Weighted clusters for the spin-1/2 J–Q model on a partly bond-decorated trellis lattice, J = (0.2, 0.3, 1), Q = 1

Spins 1/2 sit on the infinite trellis lattice with an extra site on each bond of one kind. Its 2D cell has three sites (A1, A2, B), and A1(1,0) is A1 shifted by (1,0) cells. Each cell's six bonds form three symmetry classes:
class 1, J₁ = 0.2: A1–A1(1,0), A2–A2(1,0) (original bonds, making chains)
class 2, J₂ = 0.3: A1–A2, A1–A2(1,0) (original bonds, making chains)
class 3, J₃ = 1: A1–B(0,1), A2–B (making three-site paths)
H = Σ J Sᵢ·Sⱼ − Q Σ R counts each bond once, with Q = 1 and ħ = 1. Each cell has a term R on the rings A1–A1(1,0)–A2(1,0)–A2 and A1–A1(1,0)–A2(2,0)–A2(1,0). On a ring 1–2–3–4, R = Π₁₂Π₃₄ + Π₁₄Π₂₃, with the singlet projector Πᵢⱼ = 1/4 − Sᵢ·Sⱼ. Bound the ground-state energy per site, e.

Bounds are rounded outwards (lower ones down, upper ones up). Unless stated otherwise, gaps and percentages come from the printed numbers.

Let c₁, c₂, c₃ be the means of ⟨S·S⟩ over each class and r that of ⟨R⟩ over the rings. Then e = (2/15)c₁ + 0.2 c₂ + (2/3)c₃ − (2/3)r. One bond has S·S = −3/4, 1/4 at total spin 0, 1, with levels −0.15, 0.05 in class 1; −0.225, 0.075 in class 2; −0.75, 0.25 in class 3. R lies between 0 and 3/2. Term by term, e ≥ −(2/3) × 0.15 − (2/3) × 0.225 − (2/3) × 0.75 − (2/3) × 1.5 = −1.7500.

Any state bounds e from above. These repeat a unit along the given cell vectors, perhaps with commuting or disjoint gates on top, so that interval arithmetic can evaluate them on the infinite lattice.
optimized unit | repeated by | e ≤
six unentangled spins | (2,0) (1,−1) | −0.45 + 10⁻⁶
one 12-site cluster | (2,0) (1,−2) | −0.6130
one 12-site cluster joined by two 4-site gates | (2,0) (1,−2) | −0.6706

For Anderson's cluster bound, spread one cell's total couplings, 0.4 for c₁, 0.6 for c₂, 2 for c₃ and −2 for r, over the matching terms in a cluster, to make an operator W. Averaged over its symmetry copies, ⟨W⟩ = 3e in the ground state, so e ≥ λ/3 for its lowest eigenvalue λ. The weights can be tuned, and other terms added with weights that cancel over equivalent places, since neither changes that average. These are five of 37 clusters tried with tuned weights, each the best trade-off of bound and simplicity in its size range, except IV, picked as a weaker contrast:
I, A1 with its five neighbours and two further sites: A1, B(0,1), A2, A2(1,0), A1(1,0), A1(−1,0), A2(−1,0), A2(2,0)
II, A1 with its five neighbours and four further sites: A1, B(0,1), A2, A2(1,0), A1(1,0), A1(−1,0), A2(−1,0), A2(2,0), B, B(1,0)
III, a triangle with its seven neighbours and three further sites: A1, A2, A2(1,0), B(0,1), A2(0,1), A1(1,0), A1(−1,0), A2(−1,0), A2(2,0), B, B(1,0), A1(0,−1), A1(1,−1)
IV, B with its two neighbours and ten further sites: B, A2, A1(0,−1), A2(1,0), A2(−1,0), A1(1,−1), A1(−1,−1), B(1,0), B(−1,0), A1, A1(−1,0), A2(0,−1), A2(1,−1)
V, a hexagon with its ten neighbours: A1, A1(1,0), B(1,1), A2(1,1), A2(0,1), B(0,1), A1(0,1), A2(1,0), A2, A1(1,1), A1(−1,1), A2(2,0), A1(−1,0), A1(2,0), A2(−1,1), A2(2,1)

The table has certified lower bounds on e, with the number of free weights in brackets. The gap is from a row's best bound to the best trial state's energy, relative to 0.5873, that state's depth below the infinite-temperature energy −1/12.
cluster | sites | bonds by class | equal weights | tuned weights | added pair terms | added four-site terms | gap | seconds
I | 8 | 5+6+1 | −0.8551 | −0.7708 (5) | −0.7699 (7) | −0.7646 (25) | 16% | 0.3
II | 10 | 5+6+3 | −0.8182 | −0.7548 (6) | −0.7501 (13) | −0.7468 (109) | 13% | 3
III | 13 | 6+6+6 | −0.8818 | −0.7460 (9) | −0.7340 (24) | not run | 11% | 3
IV | 13 | 6+8+6 | −0.9399 | −0.7624 (3) | −0.7481 (7) | not run | 13% | 1
V | 16 | 10+12+4 | −0.8167 | −0.7399 (5) | −0.7327 (15) | not run | 11% | 24
On V, tuned weights close 53% of the gap from −0.8167 and added pair terms 4.9%.

Number the sites of V from 1 to 16. Each row's terms share its weight evenly.
for | terms | equal weight | mean in a ground state of that W | tuned weight
c₁ | 1–2, 4–5 | 0.08 | −0.297 | 0.37
c₁ | 1–13, 2–14, 4–16, 5–15 | 0.16 | −0.199 | 1.17
c₁ | 7–10, 7–11, 8–9, 8–12 | 0.16 | −0.409 | −1.14
c₂ | 1–8, 2–8, 4–7, 5–7 | 0.2 | −0.117 | 0.25
c₂ | 1–9, 2–12, 4–10, 5–11 | 0.2 | −0.063 | 0.26
c₂ | 9–13, 10–16, 11–15, 12–14 | 0.2 | −0.382 | 0.09
c₃ | 1–6, 2–3, 3–4, 5–6 | 2 | −0.427 | 2
r | 1–2–8–9, 1–2–12–8, 7–10–4–5, 11–7–4–5 | −1 | 0.615 | −1.56
r | 2–14–12–8, 7–10–16–4, 11–7–5–15, 13–1–8–9 | −1 | 0.747 | −0.44
Equal weights let r be 0.615 on 1–2–8–9 but 0.747 on the equivalent 2–14–12–8. Tuning gives these two terms the weights −0.39 and −0.11, and both means become 0.658 in a mixture of the tuned W's lowest states. For total Sᶻ = 0, 1, 2, 3, 4, W's lowest levels are −2.2199, −2.2164, −2.2164, −2.2164, −2.2164, and no other sector goes below the least of them. With these rounded weights, interval Cholesky factorization proves W ≥ −2.2200, so e ≥ −0.7400. The table's −0.7399 comes from a separate certificate, with the weights tuned to seven decimals.

That optimum still tells apart operators that the lattice makes equivalent. Added terms equalize the sets (a), (b) and (c) in turn, each the best of up to four tried, using four of the ten further free weights.
set | added terms | mean just before its turn | weight
(a) | S·S on 1–3, 2–6, 3–5, 4–6 | 0.166 | −0.64
(a) | S·S on 3–14, 3–16, 6–13, 6–15 | 0.197 | 0.64
(b) | S·S on 3–7, 3–8, 6–7, 6–8 | 0.021 | −0.285
(b) | S·S on 3–10, 3–12, 6–9, 6–11 | 0.074 | 0.285
(c) | S·S on 1–7, 2–7, 4–8, 5–8 | −0.027 | −0.033
(c) | S·S on 1–11, 2–10, 4–12, 5–9 | −0.034 | −0.01
(c) | S·S on 9–15, 10–14, 11–13, 12–16 | 0.021 | 0.043
The nine earlier weights are now 0.264, 1.314, −1.178, 0.321, 0.317, −0.038, 2, −1.622, −0.378. With this rounding, W ≥ −2.2020, so e ≥ −0.7340, a gain of 0.006. With unrounded weights, the three steps bring 45.7%, 48.7% and 5.6% of the gain. The table's −0.7327 comes from a separate certificate, with all 15 free weights tuned to seven decimals.

The best lower bound is the table's entry for V with added pair terms, whose certificate isn't printed. So −0.7327 ≤ e ≤ −0.6706, which is 0.2206 to 0.2827 below the unentangled state's −0.45. Diagonalizing 18 sites with periods (2,1) (2,−2) gives an uncertified −0.7009.
uncertified mean | optimum of cluster V | best trial state | difference × coefficient in e
c₁ | −0.3077 | −0.2569 | 0.0068
c₂ | −0.1282 | −0.1524 | −0.0048
c₃ | −0.3511 | −0.3023 | 0.0325
r | 0.6479 | 0.6066 | 0.0275
The last column adds up to 0.0620, which differs from cluster V's gap of 0.0621 owing to rounding.

Retuning cluster III, without added terms, at other values of Q gives these bounds, beside its uncertified means:
Q | e ≥ | c₁ | c₂ | c₃ | r
0.25 | −0.4588 | −0.24 | −0.12 | −0.48 | 0.50
0.5 | −0.5470 | −0.28 | −0.10 | −0.45 | 0.56
0.75 | −0.6435 | −0.31 | −0.11 | −0.42 | 0.60
1.25 | −0.8540 | −0.33 | −0.12 | −0.35 | 0.67
1.5 | −0.9675 | −0.34 | −0.12 | −0.30 | 0.69
2 | −1.2047 | −0.35 | −0.13 | −0.25 | 0.72
Used as a trial state at another Q, the original ground state has energy e + (−(2/3)r)(Q − 1), which can't be below that row's bound. Since e ≤ −0.6706, Q = 2 gives r ≤ (−1.2047 + 0.6706)/(−2/3) ≤ 0.802 and Q = 0.25 gives r ≥ (−0.4588 + 0.6706)/0.5 ≥ 0.423.